A band-filling lower bound for the Hubbard model on the pyrochlore lattice at n = 9/8

Spin-½ electrons move on an infinite three-dimensional lattice with sites A, B, C and D in each cell. Each cell's bonds, with the far end's cell offset in brackets, are A–B, A–C, A–D, B–C, B–D, C–D, B–A(1,0,0), C–A(0,1,0), D–A(0,0,1), B–D(1,0,−1), B–C(1,−1,0), C–D(0,1,−1). Each site has six bonds.

  H = −Σ_bonds t T_ij + Σ_sites U d_i,

with T_ij = Σ_σ (c†_iσ c_jσ + h.c.), n_i = n_i↑ + n_i↓ and d_i = n_i↑ n_i↓. Here t = 1 and U = 6. There are n = 9/8 electrons per site, or 9/2 per cell, and e is the ground-state energy per site. How well does Pauli's principle for the Hubbard operators bound e?

Bounds are rounded outwards (lower ones down, upper ones up). Gaps and percentages come from the printed numbers.

All sites are equivalent, so a ground state averaged over lattice symmetries and spin rotations has ⟨n_iσ⟩ = 9/16. Split c_σ into ξ_σ = c_σ(1 − n_−σ) and η_σ = c_σ n_−σ. Their mean anticommutators are 7/16 and 9/16, with no cross term. On a site Σ_σ η†η = 2d and ξ†η = 0, so for any μ and λ, H − μN is a quadratic form in (ξ, η). Each level ε of the hopping matrix gives it the block [[ε − μ, ε − λ], [ε − λ, ε − μ + 3]]. Since 0 ≤ A†A ≤ {A, A†} for any sum A of these operators, the matching block of occupations lies between 0 and diag(7/16, 9/16). Its least energy f is the sum of the negative eigenvalues of that diagonal matrix times the form's block. They solve E² − τE + D = 0, with τ the product's trace and D its determinant. With both spins,
  e ≥ 1.125μ + 2 avg f(ε),
where avg is the mean over the levels.

At wave vector k the levels solve ε⁴ − (12 + 2 cos k₁ + 2 cos k₂ + 2 cos k₃ + 2 cos(k₁ − k₃) + 2 cos(k₁ − k₂) + 2 cos(k₂ − k₃))ε² + (16 + 8 cos k₁ + 8 cos k₂ + 8 cos k₃ + 8 cos(k₁ − k₃) + 8 cos(k₁ − k₂) + 8 cos(k₂ − k₃))ε − 8 cos k₁ − 8 cos k₂ − 8 cos k₃ − 8 cos(k₁ − k₃) − 8 cos(k₁ − k₂) − 8 cos(k₂ − k₃) = 0. Let w sum the products of t over the walks of j steps from A to each site. By j:
    1: 1 on B(−1,0,0), C(0,−1,0), D(0,0,−1), B, C, D. Σw² = 6.
    2: 6 on A; 2 on 6 sites; 1 on 18 sites. Σw² = 78.
    3: 13 on 6 sites; 12 on A; 4 on 18 sites; 2 on 6 sites; 1 on 42 sites. Σw² = 1512.
    4: 78 on A; 50 on 6 sites; 25 on 12 sites; 24 on 6 sites; 12 on 6 sites; 8 on 12 sites; 7 on 24 sites; 6 on 6 sites; 2 on 24 sites; 1 on 54 sites. Σw² = 35214.
    5: 300 on A; 252 on 6 sites; 126 on 12 sites; 120 on 6 sites; 80 on 6 sites; 56 on 12 sites; 48 on 24 sites; 41 on 6 sites; 20 on 6 sites; 18 on 12 sites; 16 on 6 sites; 10 on 24 sites; 9 on 24 sites; 8 on 6 sites; 4 on 18 sites; 2 on 66 sites; 1 on 42 sites. Σw² = 902496.
    6: 1512 on A; 1176 on 6 sites; 682 on 12 sites; 641 on 6 sites; 460 on 6 sites; 348 on 12 sites; 291 on 24 sites; 242 on 6 sites; 156 on 6 sites; 140 on 12 sites; 120 on 6 sites; 83 on 12 sites; 80 on 12 sites; 72 on 24 sites; 62 on 6 sites; 44 on 18 sites; 25 on 24 sites; 24 on 12 sites; 22 on 6 sites; 21 on 24 sites; 14 on 12 sites; 12 on 24 sites; 10 on 6 sites; 6 on 26 sites; 3 on 48 sites; 2 on 54 sites; 1 on 54 sites. Σw² = 24590208.
The moment M_j = avg ε^j is (−1)^j w at the start, and M_2j = Σw². These and longer walks give M_1 = 0, M_2 = 6, M_3 = −12, M_4 = 78, M_5 = −300, M_6 = 1512, M_7 = −7056 and M_8 = 35214.

A site's |t| add up to 6, so x = ε/6 lies in [−1, 1], and any polynomial p(x) ≤ f there gives a bound. It suffices that p ≤ 0, p ≤ τ and p² − τp + D ≥ 0, which exact root isolation confirms. The mean of x^j is M_j/6^j.
  μ = 2.4, λ = 0.5: τ = ε − 0.7125, D = −0.196875ε − 10647/25600, p = −3.378x² + 3.362x − 1.228, and 2.7 + 2(−1.228 − 3.378 × 1/6) gives e ≥ −0.8820.
  μ = 3.1, λ = 1.3: τ = ε − 1.4125, D = −(189/1280)ε − 4347/12800, p = −1.305x⁴ − 3.227x³ − 3.048x² + 4.675x − 1.641, and 3.4875 + 2(−1.641 − 3.048 × 1/6 − 3.227 × (−1/18) − 1.305 × 13/216) gives e ≥ −0.6091.
For the last, with each entry rounded from its exact value:
ε | τ | D | roots | f | p
−6 | −7.4125 | 0.5463 | −7.3380, −0.0745 | −7.4125 | −7.4420
−4.5 | −5.9125 | 0.3248 | −5.8570, −0.0555 | −5.9125 | −5.9133
−3 | −4.413 | 0.103 | −4.389, −0.024 | −4.413 | −4.419
−1.5 | −2.913 | −0.118 | −2.953, 0.040 | −2.953 | −2.955
0 | −1.413 | −0.340 | −1.622, 0.209 | −1.622 | −1.641
1.5 | 0.088 | −0.561 | −0.707, 0.794 | −0.707 | −0.718
3 | 1.588 | −0.783 | −0.395, 1.982 | −0.395 | −0.550
4.5 | 3.088 | −1.004 | −0.297, 3.384 | −0.297 | −1.624
6 | 4.588 | −1.226 | −0.253, 4.841 | −0.253 | −4.546

Upper bounds come from trial states. Uncorrelated sites, filled at random so as to minimize just the on-site terms, have energy 0.75. A Hartree–Fock state in a doubled cell (local spins up to 0.36, a net spin of 0.05 per site, densities that differ by up to 0.12 on equivalent sites) gives e ≤ −0.0847. Separate rods holding 17/24 of the bonds, in matrix-product states of bond dimension 50, give e ≤ −0.0308. A gap is the distance from a lower bound to −0.0847, relative to the energy 0.75 + 0.0847 = 0.8347 gained over the uncorrelated sites.

Higher degrees use longer walks:
highest degree allowed | μ | λ | lower bound | gap | seconds
2 | 2.4 | 0.5 | −0.8820 | 96% | 0.2
4 | 3.1 | 1.3 | −0.6091 | 63% | 0.1
6 | 3.1 | 1.3 | −0.6071 | 63% | 0.1
8 | 3.04 | 1.29 | −0.5999 | 62% | 0.2
12 | 3.04 | 1.28 | −0.5984 | 62% | 0.3
16 | 3.04 | 1.28 | −0.5979 | 61% | 0.4
24 | 3.04 | 1.29 | −0.5978 | 61% | 2

Bounding the two parts of H separately gives −1.7580 for the free band (at degree 24) and 0.75 for the on-site term, or −1.0080 together, a gap of 111%. The table's last row closes 44% of that. With λ = μ, so that no multiple of ξ†η = 0 is added to H − μ Σ c†c, degree 24 gives −1.0403 in place of −0.5978.

Anderson's bound instead spreads one cell of H − μN over equivalent terms of an operator h on the sites A001 B001 C001 D001 D010 A011, numbered from 1, and takes its lowest level over all particle numbers. Sites are named by position, so B100 is site B of cell (1,0,0). The best weights, at μ = 4.73, round to
  h = −5.57(T_12 + T_14 + T_24)/3 − 5.78(T_13 + T_23 + T_34)/3 − 0.64(T_35 + T_36)/2 − 0.01 T_56 + 15.43(d_1 + d_2 + d_4)/3 + 8.52 d_3 + 0.05(d_5 + d_6)/2 − 12.13(n_1 + n_2 + n_4)/3 − 6.74 n_3 − 0.05(n_5 + n_6)/2.
With 0, 1, 2, … electrons the lowest levels are about 0.00, −10.63, −19.88, −22.21, −23.45, −23.563, −23.576, −23.571, −23.562, −23.38, −20.42, −17.46, −13.84. The proved minimum gives e ≥ [−23.5760 + 4.73 × 4.5]/4 ≥ −0.5728. A separate certificate, not shown, has less rounded coefficients, and its own minimum over all particle numbers gives −0.5717.
Below, U varies, and new upper bounds are from mean-field states.
U | separate parts | degree 24 | cluster | upper bound
1.5 | −1.5705 | −1.4161 | −1.4264 | −1.2803
3 | −1.3830 | −1.1171 | −1.1231 | −0.8344
6 | −1.0080 | −0.5978 | −0.5717 | −0.0847
12 | −0.2580 | 0.2896 | 0.3842 | 0.8566
24 | 1.2420 | 1.8868 | 2.0517 | 2.4355
The cluster beats the degree-24 bound at U = 6, 12 and 24.

Result: −0.5717 ≤ e ≤ −0.0847, a gap of 58%. The lower bound comes from the separate certificate for the cluster.